Γ₈⊗t₂ Jahn–Teller model: lowest level of a sector

An electronic quartet is coupled to three degenerate vibrations aᵢ through Hermitian 4×4 matrices with ΓᵢΓₖ + ΓₖΓᵢ = 2δᵢₖ. Their number of quanta, N = Σaᵢ†aᵢ, has no cut-off, and in units of one quantum
H = N + 0.2ΣᵢΓᵢ(aᵢ + aᵢ†).
Enclose the lowest energy E among the states that H connects to a state of one quantum that ΣΓᵢaᵢ annihilates.

Bounds are rounded outwards (lower ones down, upper ones up). Gaps, misses and percentage errors come from the printed numbers.

With A = ΣΓᵢaᵢ, anticommutation gives AA† + A†A = 2N + 3. So repeated A† generates a chain from N = 1, along which A†A takes the values 0, 5, 2, 7, 4, …. In this chain d(n) = ⟨n|H|n⟩ and β(n) = ⟨n−1|H|n⟩², counting sites from 0.
d(2j) = 2j + 1, β(2j) = 0.04(2j).
d(2j+1) = 2j + 2, β(2j+1) = 0.04(2j+5).
Thus d = 1, 2, 3, 4, 5, 6, 7, 8, … and β = 0, 0.2, 0.08, 0.28, 0.16, 0.36, 0.24, 0.44, ….

For any weight q > 0, a link can lower the energy by at most qψ(n)² + (β/q)ψ(n−1)², by a completed square. So H ≥ diag R, with R(n) = d(n) − q(n) − β(n+1)/q(n+1) and q(0) = 0. The weights q(2j) = 0.2(2j) and q(2j+1) = 0.2(2j+5) give
R(2j) = 2j + 1 − 0.2(2j) − 0.2 = 1.6j + 0.8,
R(2j+1) = 2j + 2 − 0.2(2j+5) − 0.2 = 1.6j + 0.8.
So R = 0.8, 0.8, 2.4, 2.4, 4, … and E ≥ R(0) = 0.8.

Now keep sites 0 to 3 exact. For the tail, q(2j) = 0.8(2j) and q(2j+1) = 0.4(2j+5) give
R(2j) = 2j + 1 − 0.8(2j) − 0.1 = 0.4j + 0.9,
R(2j+1) = 2j + 2 − 0.4(2j+5) − 0.05 = 1.2j − 0.05.
Beyond site 3, R(n) ≥ R(4) = 1.7 ≥ x = 0.824, so there the pivots of H − x, eliminated inwards by p(n) = d(n) − x − β(n+1)/p(n+1), are at least q(n). From q(4) = 3.2, rounding down:
p(3): 3.176 − 0.16/3.2 → 3.126
p(2): 2.176 − 0.28/3.126 → 2.0864
p(1): 1.176 − 0.08/2.0864 → 1.1376
p(0): 0.176 − 0.2/1.1376 → 0.0001
All are positive, so E ≥ 0.824. The state ψ = (100, −39, 5, −1) has Σψ² = 11547 and Σdψ² = 10000 + 3042 + 75 + 4 = 13121, and the links subtract 2(3900√0.2 + 195√0.08 + 5√0.28) ≥ 3603.8, so ⟨H⟩ ≤ (13121 − 3603.8)/11547 ≤ 0.8243.

The coupling lowers the level by S = d(0) − E ≈ 0.176. Each row is a separate certificate, whose pivots keep more digits than the worked ones.
last site kept | lower (pivots) | upper (chain cut there) | gap/S | time
1 | 0.8226 | 0.8292 | 0.038 | 2 ms
2 | 0.82414 | 0.82439 | 0.0014 | 3 ms
3 | 0.8241728 | 0.8241764 | 2.0e-5 | 4 ms
4 | 0.824173615 | 0.824173681 | 3.8e-7 | 4 ms

The bound 0.8 misses by 14% of S, of which 17% is ⟨R⟩ − R(0) and 83% the dropped squares. Uncertified, ⟨N⟩ ≈ 1.14.

Second-order perturbation theory about site 0 gives 1 − 0.2/1 ≈ 0.800, which is too low by 14% of S. Fourth order adds (0.2/1²)(0.2/1 − 0.08/2) ≈ 0.032, and the sum, 0.832, is too high by 4.4% of S.

With the couplings scaled by λ, new round weights, and the miss and S taken from each row's upper bound:
λ | bound from the least R | E | its miss/S
0.25 | 0.987500 | [0.987622, 0.987623] | 0.99%
0.5 | 0.95000 | [0.95184, 0.95185] | 3.8%
1.5 | 0.64000 | [0.64589, 0.64590] | 1.7%
2 | 0.3600 | [0.4366, 0.4367] | 14%
3 | −0.1250 | [−0.0385, −0.0384] | 8.3%